A Landau-level droplet of seven spin-polarized fermions at L = 28 with inverse-square repulsion: bounds from smaller clusters

Seven spin-polarized fermions in the plane are restricted to one Landau level, with orbitals of angular momentum 0, 1, 2, … and total angular momentum L = 28, which leaves 15 states. A pair of relative angular momentum m (odd) has the energy V_m = 1/m, which is 1/r² in the lowest level, scaled. Bound the least interaction energy E.

Bounds are rounded outwards (lower ones down, upper ones up), the certificate's constant down, and the first term of each S(x) up. Gaps come from the printed numbers.

The energy is Σ V_m n_m, where n_m ≥ 0 is the mean number of pairs with that m, so conditions on the n_m bound it from below. The m of the 21 pairs sum to 7/2 times the part of L that isn't in the centre of mass, so Σ m n_m ≤ 7·28/2 = 98, a mean m ≤ 14/3. The optimum, on the convex hull of V_m, is n₃ = 3.5 and n₅ = 17.5, with V₃ = 1/3 and V₅ = 0.2, so E ≥ 3.5·(1/3) + 17.5·0.2 → 4.66.

The guiding-centre structure factor at wave number √x is a mean square. Averaged over directions, that says S(x) = 3.5 exp(x/2) + Σ n_m L_m(x) ≥ 0, with Laguerre's L_m. With the first term rounded up, that optimum has S(0.7) ≈ 4.97 + 3.5·(−0.422) + 17.5·(−0.573) ≈ −6.5. Imposing it at 19 points up to x = 5 gives 7.55, at n₁ ≈ 2.91, n₃ ≈ 12.07, n₉ ≈ 3.69 and n₁₁ ≈ 2.33 (rounded afterwards). The rounded certificate is V_m ≥ 0.9656 − 0.0946 m + 0.645 L_m(0.8) + 0.015 L_m(1) for m = 1, 3, …, 27, so E ≥ 21·0.9656 − 0.0946·98 − 0.645·5.23 − 0.015·5.78 ≥ 7.54. The unrounded certificate, which isn't printed, proves the stronger 7.55.

Clusters give another bound. Let e_k(M) be the least energy of k particles with angular momentum M. Any k of the seven have the same energy per pair as the whole, and a mean internal M ≤ 28(k − 1)/6, so the lower convex hull of e_k over all M ≤ 28 bounds that energy. Only M near the mean are listed, but the hull also takes in the others, bounded by diagonalization or by the hull for k − 1.
k = 3, mean M ≤ 28/3: for M = 5 to 14, e₃ ≥ 2, 1.3, 1.3, 1.3, 0.7543, 0.7543, 0.7236, 0.55, 0.55, 0.5452. The hull rests on M = 9 and 12, so E ≥ (21/3)·[(8/9)·0.7543 + (1/9)·0.55] ≥ 5.12.
k = 4, mean M ≤ 14: for M = 9 to 19, e₄ ≥ 3.3333, 2.7362, 2.7362, 2.4621, 2.4107, 1.817, 1.817, 1.7725, 1.7541, 1.2795, 1.2795. The hull rests on M = 14, so E ≥ (21/6)·1.817 ≥ 6.35.
k = 5, mean M ≤ 56/3: for M = 14 to 23, e₅ ≥ 5.0025, 4.5215, 4.5215, 4.2936, 3.7861, 3.7861, 3.3085, 3.3085, 2.9873, 2.9873. The hull rests on M = 18 and 20, so E ≥ (21/10)·[(2/3)·3.7861 + (1/3)·3.3085] ≥ 7.61.
k = 6, mean M ≤ 70/3: for M = 19 to 28, e₆ ≥ 7.432, 6.96, 6.5727, 6.5727, 6.2664, 5.9419, 5.4401, 5.4401, 5.1243, 5.1243. The hull rests on M = 21 and 25, so E ≥ (21/15)·[(5/12)·6.5727 + (7/12)·5.4401] ≥ 8.27.

From above, the best single configuration, in the orbitals 1, 2, 3, 4, 5, 6, 7, has n₁, n₃, …, n₁₅ ≈ 5.86, 4.24, 4.17, 3.20, 2.02, 1.10, 0.42, 0 and, from all its unrounded n_m, E ≤ 8.92. Diagonalization gives 5.74, 4.30, 4.24, 3.18, 1.99, 1.10, 0.43, 0.02 and E ≤ 8.84.
bound | largest matrix | E ≥ | gap/8.84 | time
pairs | 1 | 4.66 | 47% | –
pairs and S(x) | 1 | 7.55 | 15% | 6 ms
k = 3 | 16 | 5.12 | 42% | 10 ms
k = 4 | 39 | 6.35 | 28% | 20 ms
k = 5 | 119 | 7.61 | 14% | 40 ms
k = 6 | 71 | 8.27 | 6.4% | 20 ms

For L = 25 to 30, the best of these methods, rerun at each L, put E in [9.28, 10.01], [8.93, 9.55], [8.60, 9.16], [8.27, 8.84], [7.94, 8.84], [7.61, 8.55].